Moment hierarchy for the transverse-field Ising antiferromagnet on the frustrated bilayer checkerboard lattice, J = (1, 1, 1, 1, 1), h = 3

Spins 1/2 with Pauli matrices X, Y, Z sit on the infinite frustrated bilayer checkerboard lattice. Its 2D cell has four sites (A1 to A4), and A3(1,0) is A3 shifted by (1,0) cells. Each cell's 26 bonds form five symmetry classes:
class 1, J₁ = 1: A1–A3, A1–A3(1,0), A1–A3(0,−1), A1–A3(1,−1), A2–A4, A2–A4(−1,0), A2–A4(0,1), A2–A4(−1,1) (in a layer, making separate nets)
class 2, J₂ = 1: A1–A1(0,1), A2–A2(1,0), A3–A3(1,0), A4–A4(0,1) (in a layer, making chains)
class 3, J₃ = 1: A1–A4, A2–A3 (rungs, making dimers)
class 4, J₄ = 1: A1–A2, A1–A2(1,0), A1–A2(0,−1), A1–A2(1,−1), A3–A4, A3–A4(−1,0), A3–A4(0,1), A3–A4(−1,1) (diagonals between the layers, making separate nets)
class 5, J₅ = 1: A1–A4(0,1), A1–A4(0,−1), A2–A3(1,0), A2–A3(−1,0) (diagonals between the layers, making chains)
H = Σ J ZᵢZⱼ − h Σ Xᵢ counts each bond once, with h = 3. Bound the ground-state energy per site, e.

Bounds and proved ranges are rounded outwards (lower ends down, upper ends up), and a tiny safety margin can shift even round values. Gaps and percentages come from the printed numbers.

Let z₁, z₂, z₃, z₄, z₅ be the means of ⟨ZZ⟩ over each class and x that of ⟨X⟩ over the sites. Then e = 2z₁ + z₂ + 0.5 z₃ + 2z₄ + z₅ − 3x. Squares give a first bound. Products are symmetrized, so that anticommuting strings cancel, and a string outside H is bounded by ±1.
Call A1 site 0 and A3, A3(1,0), A3(0,−1), A3(1,−1), A1(0,1), A1(0,−1), A4, A2, A2(1,0), A2(0,−1), A2(1,−1), A4(0,1), A4(0,−1) sites 1 to 13, with T₁ = Z₀Z₁+Z₀Z₂+Z₀Z₃+Z₀Z₄, T₂ = Z₀Z₅+Z₀Z₆, T₃ = Z₀Z₇, T₄ = Z₀Z₈+Z₀Z₉+Z₀Z₁₀+Z₀Z₁₁, T₅ = Z₀Z₁₂+Z₀Z₁₃ and T₆ = X₀. For V = −1.43 − 0.13 T₁ − 0.13 T₂ − 0.09 T₃ − 0.13 T₄ − 0.13 T₅ + T₆,
  0 ≤ V² = 2.0449 + 0.3718 T₁ + 0.3718 T₂ + 0.2574 T₃ + 0.3718 T₄ + 0.3718 T₅ − 2.86 T₆ + 0.0169 T₁² + 0.0338 T₁T₂ + 0.0234 T₁T₃ + 0.0338 T₁T₄ + 0.0338 T₁T₅ − 0.26 T₁T₆ + 0.0169 T₂² + 0.0234 T₂T₃ + 0.0338 T₂T₄ + 0.0338 T₂T₅ − 0.26 T₂T₆ + 0.0081 T₃² + 0.0234 T₃T₄ + 0.0234 T₃T₅ − 0.18 T₃T₆ + 0.0169 T₄² + 0.0338 T₄T₅ − 0.26 T₄T₆ + 0.0169 T₅² − 0.26 T₅T₆ + T₆².
On average T₁ = 4z₁, T₂ = 2z₂, T₃ = z₃, T₄ = 4z₄, T₅ = 2z₅, T₆ = x, T₁² ≤ 12 + 4z₂, T₁T₂ ≤ 4 + 4z₁, T₁T₃ = 4z₄, T₁T₄ ≤ 8 + 4z₃ + 4z₅, T₁T₅ ≤ 4 + 4z₄, T₁T₆ = 0, T₂² ≤ 4, T₂T₃ = 2z₅, T₂T₄ ≤ 4 + 4z₄, T₂T₅ ≤ 2 + 2z₃, T₂T₆ = 0, T₃² = 1, T₃T₄ = 4z₁, T₃T₅ = 2z₂, T₃T₆ = 0, T₄² ≤ 12 + 4z₂, T₄T₅ ≤ 4 + 4z₁, T₄T₆ = 0, T₅² ≤ 4, T₅T₆ = 0 and T₆² = 1, so 1.8512 z₁ + 0.9256 z₂ + 0.4602 z₃ + 1.8512 z₄ + 0.9256 z₅ − 2.86 x ≥ −4.4726.
Multiplying by 1.049 gives e ≥ −4.69176 + R, with the remainder R = 0.0581 z₁ + 0.02905 z₂ + 0.01726 z₃ + 0.0581 z₄ + 0.02905 z₅ + 0.00014 x (rounded away from zero). Since z₁ ≥ −1, z₂ ≥ −1, z₃ ≥ −1, z₄ ≥ −1, z₅ ≥ −1 and x ≥ −1, R ≥ −0.1917. So e ≥ −4.8835.

Any state bounds e from above. These repeat a unit along the given cell vectors, perhaps with commuting or disjoint gates on top, so that interval arithmetic can evaluate them on the infinite lattice.
optimized unit | repeated by | e ≤
four unentangled spins | (1,0) (0,1) | −3 + 10⁻⁶
four spins with 26 commuting gates exp(−iθSᶻSᶻ), one a bond, in local axes | (1,0) (0,1) | −3.2746
one 16-site cluster | (2,0) (1,−2) | −3.1931
one 16-site cluster joined by four 4-site gates | (2,0) (0,2) | −3.2602

The matrix ⟨P†Q⟩ over any list of operators is positive semidefinite in every state. A ground state averaged over symmetries keeps its energy, so entries can be equated under translations and 16 point operations, and many vanish or coincide by spin symmetries and time reversal. Optimizing over the remaining entries, or moments, is a semidefinite program, whose dual certificate is verified in interval arithmetic. The list is centred on A1, with 1 included, and reach is the sum of an operator's sites' distances from the centre, in bonds. For example, with A1, A3, A1(0,1), A4 as sites 0 to 3, the matrix's real part includes
P \ Q | Z₀ | Z₁ | Z₂ | Z₃ | iY₀
Z₀ | 1 | z₁ | z₂ | z₃ | x
Z₁ | z₁ | 1 | z₁ | z₄ | 0
Z₂ | z₂ | z₁ | 1 | z₅ | 0
Z₃ | z₃ | z₄ | z₅ | 1 | 0
iY₀ | x | 0 | 0 | 0 | 1

rung | operators added (how many) | moments | e ≥ | relative gap to −3.2746 | seconds
1 | X, Y, Z to reach 1 (42); H's own bond strings to reach 1 (13) | 73 | −3.3441 | 2.1% | <0.1
2 | X, Y, Z to reach 2 (138); H's own bond strings to reach 2 (55) | 350 | −3.3240 | 1.5% | 0.3
3 | other Pauli strings on bonds to reach 1 (104) | 1017 | −3.3120 | 1.1% | 1
4 | X, Y, Z to reach 4 (474); H's own bond strings to reach 4 (231) | 4220 | −3.3096 | 1.1% | 56
Here and below, a list inherits the bound of any list that it contains, where that is higher than its own solve gave.

Starting from rung 3's −3.3120, each group of operators is either dropped or extended by one shell, and the extensions' gains were used to choose rung 4:
operators | e ≥ if dropped | next reach (how many) | moments | e ≥ if extended
X, Y, Z | −3.3301 | 3 (282) | 1763 | −3.3100
H's own bond strings | −3.3120 | 3 (127) | 1675 | −3.3120
other Pauli strings on bonds | −3.3240 | 2 (440) | 2825 | −3.3100
Dropping X, Y, Z costs most, 0.0181 or 48% of that rung's gap.

Rung 4 raises the −4.8835 worked out above to −3.3096, with a separate certificate that isn't printed. So −3.3096 ≤ e ≤ −3.2746, which is 0.2746 to 0.3096 below the unentangled state's −3. Minimizing and maximizing a mean under rung 3 and e ≤ −3.2746 bounds it too.
symmetry-averaged mean | rung 4, uncertified | best trial state | proved range
z₁ | −0.097 | −0.072 | −0.198 to −0.013
z₂ | −0.090 | −0.072 | −0.239 to 0.054
z₃ | 0.081 | 0.014 | not run
z₄ | −0.097 | −0.072 | not run
z₅ | −0.090 | −0.072 | not run
x | 0.927 | 0.950 | 0.857 to 0.971
ZZ on A1–A1(1,0) (2 steps) | 0.044 | not run | −0.117 to 0.186
ZZ on A1–A4(1,0) (2 steps) | 0.044 | not run | −0.117 to 0.186
ZZ on A1–A1(2,0) (3 steps) | −0.009 | not run | −0.248 to 0.225
ZZ on A1–A3(−1,1) (3 steps) | −0.009 | not run | not run
ZZ on A1–A1(2,2) (4 steps) | 0.003 | not run | not run

At other values of h, rung 3 and a state with commuting gates, its repeating unit and angles chosen afresh for each row, give these bounds, beside some of the rung's uncertified means:
h | e ≥ | e ≤ | relative gap | x | ZZ on A1–A1(1,0)
0 | −1.5001 | −1.4999 | 0.013% | 0.00 | 0.17
1 | −1.7058 | −1.6749 | 1.8% | 0.48 | 0.16
2 | −2.4172 | −2.3374 | 3.4% | 0.85 | 0.06
4 | −4.2543 | −4.2328 | 0.51% | 0.95 | 0.03
5 | −5.2163 | −5.2025 | 0.27% | 0.97 | 0.02
7 | −7.1681 | −7.1612 | 0.096% | 0.98 | 0.01